Bounds on the spread of a π₁ hole in cyclopentadienone

Cyclopentadienone, C₅H₄O, is the planar ring C(O)–CH–CH–CH–CH, numbered 1 to 5 in that order, with O6 on C1. The ring atoms lie on a circle in the yz plane, with z pointing from its centre to C1 and numbers increasing from +z towards +y, and outside bonds are radial. Its bonds, and their symmetric copies, are C1–C2 = 1.51, C2–C3 = 1.35, C3–C4 = 1.49, C1–O6 = 1.21 and C–H = 1.09 Å. Ĥ is the Coulomb Hamiltonian of 6 π electrons (36 more are frozen) in 6 orbitals: π₁² π₂² π₃² of Hartree–Fock (RHF) in cc-pVDZ, and the 3 virtual π combinations closest to the STO-3G space. Its rounded integrals define a finite-basis problem, not the continuum one. Energies are in eV, with totals counted from E(RHF) = −266.500 Eh. The Fock levels are π₁ −15.30 (37% on O6), π₂ −12.15 (28% on O6), π₃ −9.18 (33% each on C2 and C5), π₄ 3.06 (20% each on C1 and O6), π₅ 9.30 (33% each on C3 and C4) and π₆ 9.98 (43% on C1). Percentages are uncertified weights of orbitals on atoms and, below, of vectors in excitations i → a of the RHF determinant (only the largest are listed).

ψ is the lowest of 95 ¹A₁ states (in C₂v). An electron is suddenly removed from π₁. Bound the probability F(t) that the ion is left less than t above ψ, from k Lanczos steps on the normalized hole state. Their diagonal and off-diagonal elements a_k and b_k are fixed by its first 2k energy moments (ψ comes from an untimed, verified diagonalization). Bounds are rounded outwards. Widths are taken from the printed bounds; other table entries, intermediate steps and diagnostics use unrounded values.

The π₁ spin orbital has occupation 0.9720, and its hole spreads over 108 ²B₁ states with mean a₁ = 16.023, against Koopmans' 15.30. The variance, b₁² = 3.147², is 34% π₁ π₂ → π₄, 31% π₂² → π₄ and 6.1% π₁ π₂ → π₆. By Cantelli, F(12) ≤ 3.147²/(3.147² + 4.023²) ≈ 0.380 and F(24) ≥ 7.977²/(3.147² + 7.977²) ≈ 0.865.

With a₂ = 24.088 and b₂ = 6.118, the orthonormal polynomials at t = 18 are p₁ = 1.977/3.147 = 0.6282 and p₂ = (−6.088×0.6282 − 3.147)/6.118 = −1.1395. So a line at 18 can hold at most 1/(1 + 0.6282² + 1.1395²) ≈ 0.372. It does so when the Lanczos matrix is extended to 3×3 with the diagonal element 18 − 6.118×0.6282/(−1.1395) ≈ 21.4, which gives the rounded weights 0.5950 at 14, 0.3713 at 18 and 0.0337 at 29.5. By the Chebyshev–Markov–Stieltjes inequalities, its weight below t, without and with that line, encloses the true one: F(18) is in [0.594, 0.967]. No gap is needed.

The chain goes on with (a, b) = (30.4, 10.5), (35.7, 11.7), …, and 32 steps take 1 ms. The table bounds F(t), and its last row the most that any cell of a fine partition of the energy axis can hold:
t | k = 1 | k = 2 | k = 4 | k = 8 | k = 16 | k = 32
12 | [0, 0.380] | [0, 0.150] | [0, 0.035] | [0, 0.005] | [0, 0.001] | [0, 0.001]
14 | [0, 0.708] | [0, 0.585] | [0, 0.480] | [0, 0.437] | [0.106, 0.319] | [0.289, 0.290]
15 | [0, 0.905] | [0, 0.904] | [0.080, 0.843] | [0.244, 0.777] | [0.275, 0.709] | [0.289, 0.290]
16 | [0, 1] | [0.150, 0.948] | [0.434, 0.881] | [0.520, 0.840] | [0.759, 0.787] | [0.781, 0.782]
17 | [0.087, 1] | [0.420, 0.959] | [0.598, 0.910] | [0.663, 0.869] | [0.776, 0.791] | [0.781, 0.782]
18 | [0.282, 1] | [0.594, 0.967] | [0.677, 0.938] | [0.734, 0.900] | [0.779, 0.810] | [0.781, 0.782]
20 | [0.614, 1] | [0.755, 0.981] | [0.771, 0.973] | [0.813, 0.959] | [0.882, 0.938] | [0.914, 0.915]
24 | [0.865, 1] | [0.870, 1] | [0.907, 0.994] | [0.937, 0.978] | [0.953, 0.965] | [0.957, 0.962]
any one line | ≤ 1 | ≤ 0.93 | ≤ 0.81 | ≤ 0.65 | ≤ 0.50 | ≤ 0.50

Diagonalization (uncertified) finds the main lines 0.29 at 13.82 (44% π₃² → π₄), 0.49 at 15.10 (46% π₁ hole), 0.10 at 18.79 (18% π₂² → π₄) and 0.033 at 19.25 (23% π₂² → π₄). By k = 32, at least 50% of the π₁ hole is provably outside its strongest line.

For each hole, the same bounds on F at a window's two ends bound the weight in it:
hole | occupation | a₁ | b₁ | k | heaviest Ritz line | window | weight in it
π₁ | 0.972 | 16.02 | 3.15 | 32 | 0.492 at 15.10 | 13 to 17 | [0.781, 0.782]
π₂ | 0.962 | 12.88 | 3.20 | 32 | 0.912 at 12.04 | 10 to 14 | [0.918, 0.919]
π₃ | 0.956 | 9.81 | 2.06 | 32 | 0.967 at 9.47 | 7 to 11 | [0.967, 0.968]